A lower bound worked in full for PS₂⁻ with P–S1 at 2.9 Å, (4e, 4o)

The model geometry is C2v, with these bond lengths in Å: each P–S 1.99. Angle: S1–P–S2 116°. From there P–S1 is set to 2.9 Å, the pieces moving rigidly. H is the Coulomb Hamiltonian of 4 electrons in the 4 natural orbitals of a ¹A′ CASSCF/def2-SVP solution, with 22 inner orbitals (18 a′, 4 a″) kept full.

Orbitals (Cs labels; main atomic weights):
1 (a′): σ(P–S1); S1 3p 66%, P 3p 27%
2 (a″): π(P–S1); S1 3p 61%, P 3p 31%
3 (a″): π*(P–S); P 3p 47%, S1 3p 39%
4 (a′): σ*(P–S1); P 3p 55%, S1 3p 30%

With E_pq = Σ_σ a†_pσ a_qσ, and leaving out the constant energy of the nuclei and inner orbitals, H = Σ h_pq E_pq + ½ Σ (pq|rs)(E_pq E_rs − δ_qr E_ps). The integrals below, rounded to whole millihartrees (mEh), define this finite model, whose lower bounds say nothing about the continuum. Those not related to them by permutation symmetry are zero.
h₁₁ = −1049, h₂₂ = −953, h₃₃ = −842, h₄₄ = −823, h₁₄ = −145, h₂₃ = 179
(11|11) = 345, (22|22) = 304, (33|33) = 287, (44|44) = 322, (11|22) = 295, (11|33) = 273, (11|44) = 311, (22|33) = 284, (22|44) = 277, (33|44) = 278
(12|12) = 15, (13|13) = 10, (14|14) = 104, (23|23) = 121, (24|24) = 11, (34|34) = 13
(11|14) = 59, (11|23) = −55, (12|13) = −5, (12|24) = 4, (12|34) = −11, (13|24) = −9, (13|34) = 1, (14|22) = 44, (14|23) = −93, (14|33) = 6, (14|44) = 3, (22|23) = −55, (23|33) = −6, (23|44) = −2, (24|34) = 1

Enclose its lowest singlet energy E by a trial state and a certificate short enough to check.

Energy bounds are rounded outwards (lower ones down, upper ones up), and floors on eigenvalues and the certificate's constant are rounded down. Gaps come from the printed energies.

The determinant Φ with occupations |2200⟩ has E₀ = 2h₁₁ + 2h₂₂ + (11|11) + (22|22) + 4(11|22) − 2(12|12) = −2205. These orthogonal functions have its spin:
E₃₂²Φ/2, with coupling to Φ (23|23) = 121, lies −2h₂₂ + 2h₃₃ − (22|22) + (33|33) − 4(11|22) + 4(11|33) + 2(12|12) − 2(13|13) = 127 above it
E₄₁²Φ/2, with coupling to Φ (14|14) = 104, lies −2h₁₁ + 2h₄₄ − (11|11) + (44|44) − 4(11|22) + 4(22|44) + 2(12|12) − 2(24|24) = 365 above it
E₃₁²E₄₂²Φ/4, with coupling to Φ 0
E₃₂E₄₁Φ, with squared norm 4 and coupling to Φ −2(13|24) + 4(14|23) = −354
E₃₂Φ, with squared norm 2 and coupling to Φ 2h₂₃ + 4(11|23) − 2(12|13) + 2(22|23) = 38
On Φ and these, H − E₀ has the lower triangle [0; 121, 127; 104, 0, 365; 0, 104, 121, 570; −354, −350, −350, −354, 1826; 38, 136, 0, 0, −154, 346]. The coefficients 1, −0.52, −0.2, 0.16, 0.07, 0.08 give E ≤ −2205 − 146.9646/1.3684 ≤ −2312.39. Full CI, which is numerically exact, gives E ≤ −2318.949, so the correlation energy E₀ − E is 113.949 mEh.

On 4 electrons, H is a sum over pairs of K = (h + h′)/3 + v, where h and h′ act on the pair's two electrons and v is their repulsion. A singlet has on average 3 singlet and 3 triplet pairs. Each costs at least K's lowest eigenvalue for its spin (the D condition). The normalized pair 11 has 2×(−1049)/3 + 345 = −354.3, and 12 has (−1049 − 953)/3 + 295 ± 15. Here are K's blocks, as rounded lower triangles, each with a floor on its eigenvalues that was proved by exact elimination.
Singlet 11, 14, 22, 23, 33, 44: [−354.3; 15.1, −209.0; 15.0, 5.7, −331.3; −7.1, −20.0, 6.6, −193.3; 10.0, 1.4, 121.0, 75.9, −274.3; 104.0, −64.1, 11.0, 1.4, 13.0, −226.7] ≥ −435.6
Singlet 12, 13, 24, 34: [−357.3; −0.3, −347.3; −0.3, −104.0, −304.0; −102.0, −41.3, 58.7, −264.0] ≥ −433.9
Triplet 12, 13, 24, 34: [−387.3; 9.7, −367.3; 8.3, 82.0, −326.0; 84.0, 43.3, 56.7, −290.0] ≥ −440.4
Triplet 14, 23: [−417.0; −2.0, −435.3] ≥ −435.6
So E ≥ −3×435.6 − 3×440.4 = −2628.0, a gap of 271% of the correlation energy.

Holes give the Q condition. The full shell has the Fock elements F₁₁ = −1049 + 345 + 2×295 − 15 + 2×273 − 10 + 2×311 − 104 = 925, F₂₂ = −953 + 304 + 2×295 − 15 + 2×284 − 121 + 2×277 − 11 = 916, F₃₃ = −842 + 287 + 2×273 − 10 + 2×284 − 121 + 2×278 − 13 = 971, F₄₄ = −823 + 322 + 2×311 − 104 + 2×277 − 11 + 2×278 − 13 = 1103, F₁₄ = 12 and F₂₃ = 8, and the energy tr(h + F) = 248. Its 4 holes have −F for h and the same repulsion, and form 3 singlet and 3 triplet pairs.
Singlet 11, 14, 22, 23, 33, 44: [−271.7; 77.8, −261.0; 15.0, 5.7, −306.7; −7.1, −20.0, −81.6, −224.0; 10.0, 1.4, 121.0, −12.3, −360.3; 104.0, −1.4, 11.0, 1.4, 13.0, −413.3] ≥ −476.3
Singlet 12, 13, 24, 34: [−303.7; −62.7, −349.0; 44.0, −104.0, −385.0; −102.0, 3.0, −3.7, −400.3] ≥ −476.9
Triplet 12, 13, 24, 34: [−333.7; −52.7, −369.0; −36.0, 82.0, −407.0; 84.0, −1.0, −5.7, −426.3] ≥ −483.8
Triplet 14, 23: [−469.0; −2.0, −466.0] ≥ −470.0
So E ≥ 248 − 3×476.9 − 3×483.8 = −2634.1, a gap of 277%.

Subtracting squares first does better. Let γ_pq = ⟨E_pq⟩ and Γ_pq,rs = Σ_στ ⟨a†_pσ a†_qτ a_sτ a_rσ⟩ = Γ_qp,sr = Γ_rs,pq in a real state, so that ⟨H⟩ = Σ h_pq γ_pq + ½ Σ (pr|qs) Γ_pq,rs. ‖B‖² is ⟨B†B⟩ summed over any spin components, P†_pq = a†_p↑a†_q↓ + a†_q↑a†_p↓ (one term if p = q), and σ_pq = a†_p σ a_q with Pauli's matrices.
s₁ = ‖E₁₄ − 0.76E₂₃ − 0.7E₃₂ + 0.5E₄₁‖² = 0.25γ₁₁ + 0.49γ₂₂ + 0.5776γ₃₃ + γ₄₄ + 1.25Γ₁₄,₄₁ + 1.0676Γ₂₃,₃₂ + Γ₁₁,₄₄ − 2.16Γ₁₂,₄₃ − 2.22Γ₁₃,₄₂ + 1.064Γ₂₂,₃₃
s₂ = ‖E₂₄ − 0.88E₃₄ − 0.82E₁₃ − 0.47E₄₃‖² = 0.8933γ₃₃ + 1.7744γ₄₄ + 0.6724Γ₁₃,₃₁ + Γ₂₄,₄₂ + 0.9953Γ₃₄,₄₃ + 0.7708Γ₁₃,₃₄ − 1.64Γ₁₄,₃₂ + 1.4432Γ₁₄,₃₃ − 0.94Γ₂₃,₄₄ − 1.76Γ₂₄,₄₃ + 0.8272Γ₃₃,₄₄
s₃ = ‖E₁₄ − 0.89E₃₂ − 0.77E₄₄ − 0.75E₂₃‖² = 0.7921γ₂₂ + 0.5625γ₃₃ + 1.5929γ₄₄ + Γ₁₄,₄₁ + 1.3546Γ₂₃,₃₂ + 0.5929Γ₄₄,₄₄ − 1.78Γ₁₂,₄₃ − 1.5Γ₁₃,₄₂ − 1.54Γ₁₄,₄₄ + 1.335Γ₂₂,₃₃ + 2.5256Γ₂₄,₃₄
s₄ = ‖P†₁₁ + 0.31P†₄₄ + 0.21P†₁₄ + 0.1P†₃₃‖² = 1.1943 − 1.0441γ₁₁ − 0.01γ₃₃ − 0.1402γ₄₄ − 0.5502γ₁₄ + 0.5Γ₁₁,₁₁ + 0.0441Γ₁₄,₁₄ + 0.0441Γ₁₄,₄₁ + 0.005Γ₃₃,₃₃ + 0.04805Γ₄₄,₄₄ + 0.42Γ₁₁,₁₄ + 0.1Γ₁₁,₃₃ + 0.31Γ₁₁,₄₄ + 0.042Γ₁₄,₃₃ + 0.1302Γ₁₄,₄₄ + 0.031Γ₃₃,₄₄
s₅ = ‖P†₁₂ − 0.49P†₁₃ + 0.43P†₂₄ − 0.3P†₃₄‖² = 3.03 − 1.2401γ₁₁ − 1.1849γ₂₂ − 0.3301γ₃₃ − 0.2749γ₄₄ − 1.154γ₁₄ + 1.238γ₂₃ + Γ₁₂,₁₂ + Γ₁₂,₂₁ + 0.2401Γ₁₃,₁₃ + 0.2401Γ₁₃,₃₁ + 0.1849Γ₂₄,₂₄ + 0.1849Γ₂₄,₄₂ + 0.09Γ₃₄,₃₄ + 0.09Γ₃₄,₄₃ − 0.98Γ₁₂,₁₃ + 0.86Γ₁₂,₂₄ − 0.98Γ₁₂,₃₁ − 0.6Γ₁₂,₃₄ + 0.86Γ₁₂,₄₂ − 0.6Γ₁₂,₄₃ − 0.4214Γ₁₃,₂₄ + 0.294Γ₁₃,₃₄ − 0.4214Γ₁₃,₄₂ + 0.294Γ₁₃,₄₃ − 0.258Γ₂₄,₃₄ − 0.258Γ₂₄,₄₃
s₆ = ‖E₁₄ − 0.78E₃₃ + 0.48E₄₁ + 0.21E₁₁‖² = 0.2745γ₁₁ + 0.6084γ₃₃ + γ₄₄ + 0.42γ₁₄ + 0.0441Γ₁₁,₁₁ − 0.3276Γ₁₃,₁₃ + 1.2304Γ₁₄,₄₁ + 0.6084Γ₃₃,₃₃ + 0.6216Γ₁₁,₁₄ + 0.96Γ₁₁,₄₄ − 2.3088Γ₁₃,₄₃
s₇ = ‖σ₃₃ − 0.58σ₂₃ − 0.28σ₁₄‖² = 4.0092γ₃₃ + 0.2352γ₄₄ − 0.1568Γ₁₄,₁₄ − 0.0784Γ₁₄,₄₁ − 0.6728Γ₂₃,₂₃ − 0.3364Γ₂₃,₃₂ − 3Γ₃₃,₃₃ − 0.6496Γ₁₃,₂₄ + 1.12Γ₁₃,₃₄ − 0.3248Γ₁₃,₄₂ + 0.56Γ₁₃,₄₃ + 3.48Γ₂₃,₃₃
s₈ = ‖P†₂₂ − 0.64P†₂₃ + 0.37P†₁₁ + 0.33P†₁₄‖² = 2.1739 − 0.2458γ₁₁ − 1.4096γ₂₂ − 0.4096γ₃₃ − 0.1089γ₄₄ − 0.2442γ₁₄ + 1.28γ₂₃ + 0.06845Γ₁₁,₁₁ + 0.1089Γ₁₄,₁₄ + 0.1089Γ₁₄,₄₁ + 0.5Γ₂₂,₂₂ + 0.4096Γ₂₃,₂₃ + 0.4096Γ₂₃,₃₂ + 0.2442Γ₁₁,₁₄ + 0.37Γ₁₁,₂₂ − 0.4736Γ₁₁,₂₃ + 0.66Γ₁₄,₂₂ − 0.4224Γ₁₄,₂₃ − 0.4224Γ₁₄,₃₂ − 1.28Γ₂₂,₂₃
s₉ = ‖σ₄₄ + 0.88σ₁₁‖² = 2.3232γ₁₁ + 3γ₄₄ − 2.3232Γ₁₁,₁₁ − 1.76Γ₁₄,₁₄ − 3.52Γ₁₄,₄₁ − 3Γ₄₄,₄₄

In ⟨H⟩ − 52.3s₁ − 5s₂ − 30.6s₃ − 63s₄ − 16s₅ − 23s₆ − 6.9s₇ − 30s₈ − 3.4s₉, these coefficients change:
constant: −1.1943×63 − 3.03×16 − 2.1739×30 ≥ −188.94
γ₁₁: −1049 − 0.25×52.3 + 1.0441×63 + 1.2401×16 − 0.2745×23 + 0.2458×30 − 2.3232×3.4 ≈ −983.29
γ₂₂: −953 − 0.49×52.3 − 0.7921×30.6 + 1.1849×16 + 1.4096×30 ≈ −941.62
γ₃₃: −842 − 0.5776×52.3 − 0.8933×5 − 0.5625×30.6 + 0.01×63 + 0.3301×16 − 0.6084×23 − 4.0092×6.9 + 0.4096×30 ≈ −917.34
γ₄₄: −823 − 52.3 − 1.7744×5 − 1.5929×30.6 + 0.1402×63 + 0.2749×16 − 23 − 0.2352×6.9 + 0.1089×30 − 3×3.4 ≈ −951.24
γ₁₄: −290 + 0.5502×63 + 1.154×16 − 0.42×23 + 0.2442×30 ≈ −239.21
γ₂₃: 358 − 1.238×16 − 1.28×30 ≈ 299.79
Γ₁₁,₁₁: 172.5 − 0.5×63 − 0.0441×23 − 0.06845×30 + 2.3232×3.4 ≈ 145.83
Γ₁₂,₁₂: 295 − 16 = 279
Γ₁₂,₂₁: 15 − 16 = −1
Γ₁₃,₁₃: 273 − 0.2401×16 + 0.3276×23 ≈ 276.69
Γ₁₃,₃₁: 10 − 0.6724×5 − 0.2401×16 ≈ 2.8
Γ₁₄,₁₄: 311 − 0.0441×63 + 0.1568×6.9 − 0.1089×30 + 1.76×3.4 ≈ 312.02
Γ₁₄,₄₁: 104 − 1.25×52.3 − 30.6 − 0.0441×63 − 1.2304×23 + 0.0784×6.9 − 0.1089×30 + 3.52×3.4 ≈ −13.81
Γ₂₂,₂₂: 152 − 0.5×30 = 137
Γ₂₃,₂₃: 284 + 0.6728×6.9 − 0.4096×30 ≈ 276.35
Γ₂₃,₃₂: 121 − 1.0676×52.3 − 1.3546×30.6 + 0.3364×6.9 − 0.4096×30 ≈ 13.75
Γ₂₄,₂₄: 277 − 0.1849×16 ≈ 274.04
Γ₂₄,₄₂: 11 − 5 − 0.1849×16 ≈ 3.04
Γ₃₃,₃₃: 143.5 − 0.005×63 − 0.6084×23 + 3×6.9 ≈ 149.89
Γ₃₄,₃₄: 278 − 0.09×16 = 276.56
Γ₃₄,₄₃: 13 − 0.9953×5 − 0.09×16 ≈ 6.58
Γ₄₄,₄₄: 161 − 0.5929×30.6 − 0.04805×63 + 3×3.4 ≈ 150.03
Γ₁₁,₁₄: 118 − 0.42×63 − 0.6216×23 − 0.2442×30 ≈ 69.92
Γ₁₁,₂₂: 15 − 0.37×30 = 3.9
Γ₁₁,₂₃: −10 + 0.4736×30 ≈ 4.21
Γ₁₁,₃₃: 10 − 0.1×63 = 3.7
Γ₁₁,₄₄: 104 − 52.3 − 0.31×63 − 0.96×23 = 10.09
Γ₁₂,₁₃: −110 + 0.98×16 = −94.32
Γ₁₂,₂₄: 8 − 0.86×16 = −5.76
Γ₁₂,₃₁: −10 + 0.98×16 = 5.68
Γ₁₂,₃₄: −18 + 0.6×16 = −8.4
Γ₁₂,₄₂: 88 − 0.86×16 = 74.24
Γ₁₂,₄₃: −186 + 2.16×52.3 + 1.78×30.6 + 0.6×16 ≈ −8.96
Γ₁₃,₂₄: −22 + 0.4214×16 + 0.6496×6.9 ≈ −10.78
Γ₁₃,₃₄: 2 − 0.7708×5 − 0.294×16 − 1.12×6.9 ≈ −14.29
Γ₁₃,₄₂: −186 + 2.22×52.3 + 1.5×30.6 + 0.4214×16 + 0.3248×6.9 ≈ −15.01
Γ₁₃,₄₃: 12 − 0.294×16 + 2.3088×23 − 0.56×6.9 ≈ 56.53
Γ₁₄,₂₂: 8 − 0.66×30 = −11.8
Γ₁₄,₂₃: −22 + 0.4224×30 ≈ −9.33
Γ₁₄,₃₂: −18 + 1.64×5 + 0.4224×30 ≈ 2.87
Γ₁₄,₃₃: 2 − 1.4432×5 − 0.042×63 ≈ −7.86
Γ₁₄,₄₄: 6 + 1.54×30.6 − 0.1302×63 ≈ 44.92
Γ₂₂,₂₃: −110 + 1.28×30 = −71.6
Γ₂₂,₃₃: 121 − 1.064×52.3 − 1.335×30.6 ≈ 24.5
Γ₂₃,₃₃: −12 − 3.48×6.9 ≈ −36.01
Γ₂₃,₄₄: 2 + 0.94×5 = 6.7
Γ₂₄,₃₄: −4 − 2.5256×30.6 + 0.258×16 ≈ −77.16
Γ₂₄,₄₃: 2 + 1.76×5 + 0.258×16 ≈ 14.93
Γ₃₃,₄₄: 13 − 0.8272×5 − 0.031×63 ≈ 6.91
Sharing each, unrounded, among its equal moments gives new integrals, and a new K.
Singlet 11, 14, 22, 23, 33, 44: [−363.87; −6.94, −346.63; 3.90, −8.34, −353.75; 2.98, −3.23, 20.03, −329.55; 3.70, −5.56, 24.50, 45.20, −311.78; 10.09, −24.62, 11.00, 4.74, 6.91, −334.10] ≥ −367.20
Singlet 12, 13, 24, 34: [−363.64; 5.65, −354.06; −5.63, −12.89, −353.87; −8.68, −18.74, 18.85, −339.72] ≥ −367.13
Triplet 12, 13, 24, 34: [−361.64; −0.03, −359.65; −0.13, 2.12, −359.95; 0.28, 4.46, 3.92, −352.88] ≥ −361.97
Triplet 14, 23: [−319.01; −6.10, −357.05] ≥ −358.01
So E ≥ −188.94 − 3×367.20 − 3×361.97 = −2376.45, a gap of 50%, and with the short trial state −2376.45 ≤ E ≤ −2312.39.

What each square buys, with the weights optimized afresh each time:
square | E ≥ with those up to it | E ≥ with all but it
s₁ | −2446.4 | −2559
s₂ | −2438.7 | −2389.5
s₃ | −2432.7 | −2428.0
s₄ | −2427.4 | −2412.1
s₅ | −2423.1 | −2397.8
s₆ | −2414.4 | −2412.2
s₇ | −2403.3 | −2412.0
s₈ | −2397.2 | −2402.9
s₉ | −2375.2 | −2397.2

A semidefinite program over all squares of aa, a†a† and a†a (DQG) certifies −2327.91 (a gap of 7.9%, in 0.03 s). Adding T1 and T2′, the sums of two squares of cubic operators whose three-electron terms cancel, gives −2321.70 (a gap of 2.4%, in 0.08 s).